Bounds on ground-state correlations in the Hubbard model on the ladder with unequal legs at n = 1

Spin-½ electrons move on an infinite one-dimensional lattice with sites A and B in each cell. Each cell's bonds, with the far end's cell offset in brackets, are of three types:
  α (one leg): A–A(1), with t = 1
  β (the other leg): B–B(1), with t = 0.7
  γ (rungs): A–B, with t = 0.25
Each site has three bonds.

  H = −Σ_bonds t T_ij + Σ_sites (U/2) q_i²,

with T_ij = Σ_σ (c†_iσ c_jσ + h.c.) and q_i = n_i − 1. Here U = 1. There is n = 1 electron per site, and e is the ground-state energy per site. What can be proved about ⟨q(A0)²⟩ and ⟨S(A0)·S(B0)⟩, with S_i the spin at i, and about other local means, in any ground state averaged over the translations and point symmetries of H? Sites are named by position, so B1 is site B of cell 1.

Bounds and proved ranges are rounded outwards (lower ends down, upper ends up). Percentages and ratios come from the printed numbers.

Averaging also over spin rotations and the particle–hole symmetry changes none of the means bounded here. The state's expectation values (moments) have the given density, and obey four more kinds of constraint. Minimizing and maximizing a mean over all symmetric moments that do so is a semidefinite program, whose dual certifies the range.

Positivity: ⟨O†O⟩ ≥ 0 for every O on one bond, and for all linear combinations of the following. Operators are taken from windows: those of radius 0 to 5, counted in bonds, around the sites B0 B1 hold 2, 6, 10, 14, 18 and 22 sites. The largest supplies c_i; b_i. That of radius 1 supplies S_i; {n_i, n_i²}; c_i c_i; c†_i c_j; c_i c_j; q_i c_j; S_i c_j; c†_i c_j c_j; S_i S_j; S_i c_l; q_i c_l. Here a pair i, j is a bond; l is two bonds from i; b_iσ = (2n_i,−σ − 1)c_iσ. Adjoints and all spin components are included. Positivity is also imposed for all O on the sites A0 B0 A1 B1. These involve 847 moments and give e ≥ −0.8874.

Energy: a ground state lies below every trial state. Uncorrelated sites, filled at random so as to minimize just the on-site terms, have energy 0. A Hartree–Fock state in a doubled cell (local spins up to 0.07, hardly any net spin) gives e ≤ −0.8442. Matrix-product states of bond dimension 16, 40 and 100 give e ≤ −0.8081, −0.8415 and −0.8567. So the moments' energy is held below −0.8567.

Stationarity: ⟨[H, O]⟩ = 0 for every number-conserving O. A search among O of low degree gave 30 independent equations with no new moments, raising the bound to −0.8859. Of four simple examples, the three most violated without stationarity follow. We write P_ij = c†_i↑ c†_i↓ c_j↓ c_j↑ + h.c., X_ij = Σ_σ (c†_iσ c_jσ + h.c.)(n_i,−σ − ½), Y_ij = Σ_σ (c†_iσ c_jσ + h.c.)(n_i,−σ − n_j,−σ)², S_ij = ½ c†_i σ c_j + h.c. (σ being the Pauli matrices) and R_kij = c†_k↑ c†_k↓ (c_i↓ c_j↑ + c_j↓ c_i↑) + h.c.
O = Σ_σ (n_i,−σ − ½) c†_iσ c_jσ − h.c., with i = A2, j = A1, gives after merging equivalent terms
  −1 + 2⟨q(A1)²⟩ − ⟨q(A1) q(A2)⟩ + 4⟨S(A1)·S(A2)⟩ + 2⟨P(A1,A2)⟩ + 0.5⟨Y(A1,A2)⟩ + 0.25⟨X(A1,B2)⟩ + ⟨X(A0,A2)⟩ − 0.125⟨q(A2) T(A1,B2)⟩ + 0.5⟨S(A2)·S(A1,B2)⟩ + 0.25⟨R(A2,A1,B2)⟩ − 0.5⟨q(A2) T(A1,A3)⟩ + 2⟨S(A2)·S(A1,A3)⟩ + ⟨R(A2,A1,A3)⟩ = 0.
From the best trial state's unrounded means these terms are about −1.00, 0.85, 0.16, −0.72, 0.32, 0.44, 0.002, 0.01, 0.01, −0.02, 0.01, 0.18, −0.60 and 0.35, with sum −0.01. Without stationarity, the moments found at the lowest and highest ⟨q(A0)²⟩ make it −0.88 and 0.70.
O = Σ_σ (n_i,−σ − ½) c†_iσ c_jσ − h.c., with i = A0, j = B0, gives after merging equivalent terms
  −0.25 + 0.5⟨q(A0)²⟩ − 0.25⟨q(A0) q(B0)⟩ + ⟨S(A0)·S(B0)⟩ + 0.5⟨P(A0,B0)⟩ + 0.5⟨Y(A0,B0)⟩ + 1.4⟨X(A0,B1)⟩ − ⟨q(A0) T(B0,A1)⟩ + 4⟨S(A0)·S(B0,A1)⟩ + 2⟨R(A0,B0,A1)⟩ = 0.
From the best trial state's unrounded means these terms are about −0.25, 0.21, 0.001, −0.01, 0.002, 0.05, 0.01, 0.05, −0.17 and 0.11, which cancel to two decimals. Without stationarity, the moments found at the lowest and highest ⟨q(A0)²⟩ make it −0.06 and 0.06.
O = Σ_σ (n_i,−σ − ½) c†_iσ c_jσ − h.c., with i = B2, j = B1, gives after merging equivalent terms
  −0.7 + 1.4⟨q(B1)²⟩ + 0.25⟨X(B2,A1)⟩ − 0.7⟨q(B1) q(B2)⟩ + 2.8⟨S(B1)·S(B2)⟩ + 1.4⟨P(B1,B2)⟩ + 0.5⟨Y(B1,B2)⟩ + 0.7⟨X(B0,B2)⟩ − 0.125⟨q(B2) T(B1,A2)⟩ + 0.5⟨S(B2)·S(B1,A2)⟩ + 0.25⟨R(B2,B1,A2)⟩ − 0.35⟨q(B2) T(B1,B3)⟩ + 1.4⟨S(B2)·S(B1,B3)⟩ + 0.7⟨R(B2,B1,B3)⟩ = 0.
From the best trial state's unrounded means these terms are about −0.70000, 0.54888, 0.00254, 0.10354, −0.55409, 0.20707, 0.43684, 0.01625, 0.00660, −0.02103, 0.01321, 0.11339, −0.40515 and 0.22680, with sum −0.00515.

Stability: the state is a ground state of H − μN for some chemical potential μ, so ⟨O†[H − μN, O]⟩ ≥ 0. This is imposed for linear combinations of one-site operators from the window of radius 1. Particle–hole symmetry allows μ = 0, so they may add or remove particles. For Hermitian O it is the sum rule ⟨[O, [H, O]]⟩ ≥ 0:
  O = q(A0) gives 0.25⟨T(A0,B0)⟩ + 2⟨T(A0,A1)⟩ ≥ 0.

The table has the proved ranges as constraints are added, and then as some are weakened again.
constraints | ⟨q(A0)²⟩ | ⟨S(A0)·S(B0)⟩ | seconds
single bonds and energy | 0.012 to 0.952 | −0.710 to 0.232 | <0.1
positivity and energy | 0.256 to 0.555 | −0.196 to 0.104 | 5
+ stationarity | 0.313 to 0.519 | −0.179 to 0.094 | 5
+ stability | 0.313 to 0.519 | −0.179 to 0.094 | 5
all four, with the mean-field ceiling −0.8442 | 0.297 to 0.538 | −0.202 to 0.102 | 5
no energy ceiling | 0.135 to 0.603 | −0.330 to 0.144 | 5
no energy ceiling and no stability | 0.000 to 1.000 | −0.624 to 0.250 | 4
For ⟨q(A0)²⟩, stationarity narrows the range by 31%. With no ceiling it is 2.3 times as wide, and there stability cuts 53% of the range. For ⟨S(A0)·S(B0)⟩, stationarity narrows the range by 9.0%. With no ceiling it is 1.7 times as wide, and there stability cuts 46% of the range.

With all constraints, the proved ranges are these, beside uncertified values.
mean | bonds apart | proved range | best trial state | mean field
⟨q(A0)²⟩ | 0 | 0.313 to 0.519 | 0.426 | 0.497
⟨q(B0)²⟩ | 0 | 0.308 to 0.469 | 0.392 | 0.490
⟨T(A0,B0)⟩ | 1 | −0.113 to 0.479 | 0.185 | 0.190
⟨T(A0,A1)⟩ | 1 | 1.138 to 1.289 | 1.232 | 1.259
⟨T(B0,B1)⟩ | 1 | 1.084 to 1.266 | 1.206 | 1.251
⟨S(A0)·S(B0)⟩ | 1 | −0.179 to 0.094 | −0.012 | −0.006
⟨S(A0)·S(A1)⟩ | 1 | −0.331 to −0.104 | −0.181 | −0.150
⟨S(B0)·S(B1)⟩ | 1 | −0.307 to −0.114 | −0.198 | −0.151
⟨S(A0)·S(B1)⟩ | 2 | −0.137 to 0.094 | 0.008 | 0.003
⟨S(B0)·S(B2)⟩ | 2 | −0.142 to 0.122 | 0.023 | 0.005
⟨q(A0) q(B0)⟩ | 1 | −0.130 to 0.124 | −0.004 | −0.005
⟨q(B0) q(B1)⟩ | 1 | −0.231 to −0.067 | −0.148 | −0.195
⟨q(A0) q(A1)⟩ | 1 | −0.325 to −0.048 | −0.162 | −0.198
⟨q(A0) q(B1)⟩ | 2 | −0.112 to 0.111 | −0.001 | −0.00008
⟨q(B0) q(B2)⟩ | 2 | −0.114 to 0.080 | −0.015 | −0.002
⟨P(A0,B0)⟩ | 1 | −0.124 to 0.131 | 0.004 | 0.005

The sign of the spin correlation is antiferromagnetic for ⟨S(A0)·S(A1)⟩ and ⟨S(B0)·S(B1)⟩, and left open for ⟨S(A0)·S(B0)⟩, ⟨S(A0)·S(B1)⟩ and ⟨S(B0)·S(B2)⟩. The ranges exclude the mean-field value of ⟨q(B0)²⟩. The energy itself is known to 3.4% of the 0.8567 gained over the uncorrelated sites: −0.8859 ≤ e ≤ −0.8567.